Temple and Schur bounds for Fe₄ as a square

All 4 sites are Fe³⁺ (s = 5/2). H = Σ J Sᵢ·Sⱼ over 4 bonds (model values, cm⁻¹):
J = 40 on 3–4
J = 30 on 1–4, 2–3
J = 26 on 1–2
Bound E(S), the lowest energy of total spin S, and find the ground state's spin.

Bounds are rounded outwards (lower ones down, upper ones up), and the squared elements w and the terms of Schur's sum are rounded up. Errors and differences come from the printed numbers.

With S(…) summing spins, H is H₀ = 30 S(1,3)·S(2,4) plus V = −4 S₁·S₂ + 10 S₃·S₄. If S(1,3) and S(2,4) have spins a and b, H₀ has Kambe's levels ε = −15 a(a+1) − 15 b(b+1) + 15 S(S+1). Piece by piece,
  −4 S₁·S₂ ≥ −4×(5/2)×(5/2) = −25
  10 S₃·S₄ ≥ −10×(5/2)×(5/2 + 1) = −87.5
So V ≥ −25 − 87.5 = −112.5.

By Weyl, a sector's nth level is at least its nth ε − 112.5; ρ is this bound for n = 2. Its first Kambe state has ⟨H⟩ = η ≥ E, where each bond of V adds J × projection factors × the dot product of the groups it joins. V's squared elements w to other states follow from 6j symbols, and only nonzero ones are listed. Temple gives E ≥ η − Σw/(ρ − η) if η < ρ. The Schur complement gives E ≥ L if L < ρ and Σ w/(ε − 112.5 − L) ≤ η − L.

S = 0, 6 multiplets: (a, b) = (5, 5) at ε = −900, (4, 4) at −600, (3, 3) at −360, (2, 2) at −180, …
  η = −900 − 4×(1/2)×(1/2)×(−30) + 10×(1/2)×(1/2)×(−30) = −945, and ρ = −712.5.
  To (4, 4) at −600: w = (−4 + 10)²×275/144 = 68.75
  Temple: E ≥ −945 − 68.75/232.5 ≥ −945.296.
  Schur: L = −945.296 works, as 68.75/232.796 ≤ 0.2954 ≤ 0.296.

S = 1, 15 multiplets: (a, b) = (5, 5) at ε = −870, (4, 5) at −720, (5, 4) at −720, (4, 4) at −570, …
  η = −870 − 4×(1/2)×(1/2)×(−29) + 10×(1/2)×(1/2)×(−29) = −913.5, and ρ = −832.5.
  To (4, 5) at −720: w = (−4 − 10)²×3/8 = 73.5
  To (5, 4) at −720: w = (−4 − 10)²×3/8 = 73.5
  To (4, 4) at −570: w = (−4 + 10)²×11/6 = 66
  Temple: E ≥ −913.5 − 213/81 ≥ −916.130.
  Schur: L = −915.554 works, as 73.5/83.054 + 73.5/83.054 + 66/233.054 ≤ 0.885 + 0.885 + 0.2832 = 2.0532 ≤ 2.054.

S = 2, 21 multiplets: (a, b) = (5, 5) at ε = −810, (4, 5) at −660, (5, 4) at −660, (3, 5) at −540, …
  η = −810 − 4×(1/2)×(1/2)×(−27) + 10×(1/2)×(1/2)×(−27) = −850.5, and ρ = −772.5.
  To (4, 5) at −660: w = (−4 − 10)²×13/12 < 212.34
  To (5, 4) at −660: w = (−4 − 10)²×13/12 < 212.34
  To (4, 4) at −510: w = (−4 + 10)²×91/54 < 60.667
  Temple: E ≥ −850.5 − 485.347/78 ≥ −856.723.
  Schur: L = −855.855 works, as 212.34/83.355 + 212.34/83.355 + 60.667/233.355 ≤ 2.54742 + 2.54742 + 0.25998 = 5.35482 ≤ 5.355.

Diagonalization certifies −945.218383 ≤ E(0) ≤ −945.218382. Errors from that upper end, relative to η − E ≈ −945 + 945.218382 = 0.218382, with Schur and Ritz keeping the lowest Kambe states exactly:
  Weyl: ≥ −1012.5 (30809%)
  Temple: ≥ −945.296 (36%)
  1 state: ≥ −945.296 (36%), ≤ −945 (100%)
  2 states: ≥ −945.218438 (0.026%), ≤ −945.21810 (0.13%)
Second-order perturbation theory, −945 − 68.75/300 ≈ −945.229, is too low by 4.9% of η − E.

For other spins Weyl gives E(3) ≥ −832.5 from (5, 5), E(4) ≥ −712.5 from (5, 5), E(5) ≥ −562.5 from (5, 5), and no less for the rest. So S = 0 is lowest, by between −915.554 + 945.218382 = 29.664382 and −913.5 + 945.218383 = 31.718383 cm⁻¹.